Is ZnF₂ linear or bent?

Let ρ be the departure of the F–Zn–F angle of ZnF₂ from 180°, in radians, and model the bend as motion in a whole plane with radius ρ. In cm⁻¹,

H = −0.931∇² + V, V = 7126ρ² − 870ρ⁴ + 501ρ⁶.

V was fitted to MP2/def2-TZVPP energies along a relaxed scan, cut at ρ = 0.6 to suit the fit (rms error under 0.5 cm⁻¹), and K = 0.931 comes from the mass-weighted length of that path's inner part; the rounded numbers define H. Its levels E(n, ℓ) have n radial nodes and angular momentum ℓ. Bound γ = 1 − 4[E(0,1) − E(0,0)]/[E(1,0) − E(0,0)], which is −1 for a harmonic linear molecule and +1 for a rigidly bent one. All claims are about this model, not about experiment.

Bounds, including derived ones, are rounded outwards (lower ones down, upper ones up). Slacks come from the printed numbers.

V is lowest at 180°, with harmonic quantum 2√(0.931·7126) = 162.9. Put t = ρ². The uncertainty relation in sector ℓ is ⟨−∇²⟩⟨t⟩ ≥ (ℓ + 1)², so a line under V(t) gives a bound. V exceeds its tangent at t = b by (−870 + 1002b + 501t)(t − b)², which is nonnegative only for b ≥ 0.868. For ℓ = 0, b = 0.8683 gives −0.03 + 2√(0.931·6748.3372), so E(0,0) ≥ 158.4. For ℓ = 1, b = 0.869 gives −0.56 + 4√(0.931·6748.947), so E(0,1) ≥ 316.5. For ℓ = 2, b = 0.869 gives −0.56 + 6√(0.931·6748.947), so E(0,2) ≥ 475.

From above, the radial function ρ^p exp(−kt) has ⟨tʲ⟩ = (p + 1)…(p + j)/(2k)ʲ and kinetic energy 2Kk(1 + ℓ²/p), or 2Kk at ℓ = 0. For ℓ = 0, p = 0 and k = 43.6 give kinetic energy 81.18320 and ⟨V⟩ = 81.72018 − 0.22883 + 0.00453, so E(0,0) ≤ 162.6791. For ℓ = 1, p = 1 and k = 43.6 give kinetic energy 162.36640 and ⟨V⟩ = 163.44037 − 0.68650 + 0.01813, so E(0,1) ≤ 325.1385. For ℓ = 2, p = 2 and k = 43.5 give kinetic energy 242.99100 and ⟨V⟩ = 245.72414 − 1.37931 + 0.04565, so E(0,2) ≤ 487.3815.

Barta's bound, the least local energy Hψ/ψ of a nodeless radial function, can follow the shape of V. The function exp(−38.916t)(1 + 0.548t)^(−8.7) has local energy

(162.678 + 178.487t + 45.097t² − 6.21739t³ + 287.832t⁴ + 150.452t⁵)/(1 + 0.548t)²,

which dips to 162.67773 at t = 0 and 162.67780 at t = 0.071. The table gives its minimum, checked by Sturm's theorem, and each bound's slack, which is its distance to the opposite bound in the last row of the final table, relative to the zero-point energy 162.7.

ℓ | Barta's function | bound | slack | slack of the tangent | slack from above
0 | exp(−38.916t)(1 + 0.548t)^(−8.7) | 162.6777 | 0.00079% | 2.6% | 7.4×10⁻⁵%
1 | ρ exp(−39.3058t)(1 + 0.604t)^(−7.2) | 325.1368 | 0.00081% | 5.3% | 0.00025%
2 | ρ² exp(−40.576t)(1 + 0.898t)^(−3.4) | 487.369 | 0.0074% | 7.6% | 0.00027%

E(1,0) has a node, so Barta's bound does not reach it. Write V = −9.106944 + 6758.7232ρ² + (11.76 + 501ρ²)(ρ² − 0.88)², and replace the square of R = ρ² − 0.88 by RPR ≤ R², where P projects on N states of the oscillator in front (and likewise for ρR, with ρ times those states), as Bazley and Fox do. That lowers every level and leaves a finite matrix. With Ritz values from above, in N + 2 states:

N | E(0,0) | E(0,1) | E(0,2) | E(1,0) | γ | time
1 | [162.667, 162.679] | [325.111, 325.139] | [487.335, 487.382] | [470, 488] | [−1.12, −0.99] | 10 ms
2 | [162.67897, 162.67899] | [325.13806, 325.13811] | [487.38098, 487.38107] | [487.115, 487.166] | [−1.00298, −1.00265] | 10 ms
3 | [162.67898, 162.67899] | [325.13810, 325.13811] | [487.38106, 487.38107] | [487.16522, 487.16534] | [−1.00267, −1.00266] | 10 ms

So in this model ZnF₂ is close to the linear limit. E(1,0) − E(0,2), which is zero for an oscillator, lies in [−0.21585, −0.21572].

Gaps and ratios use the printed bounds unless stated. Intermediate decimals and uncertified values are each rounded from full precision. The verdict uses the row N = 3.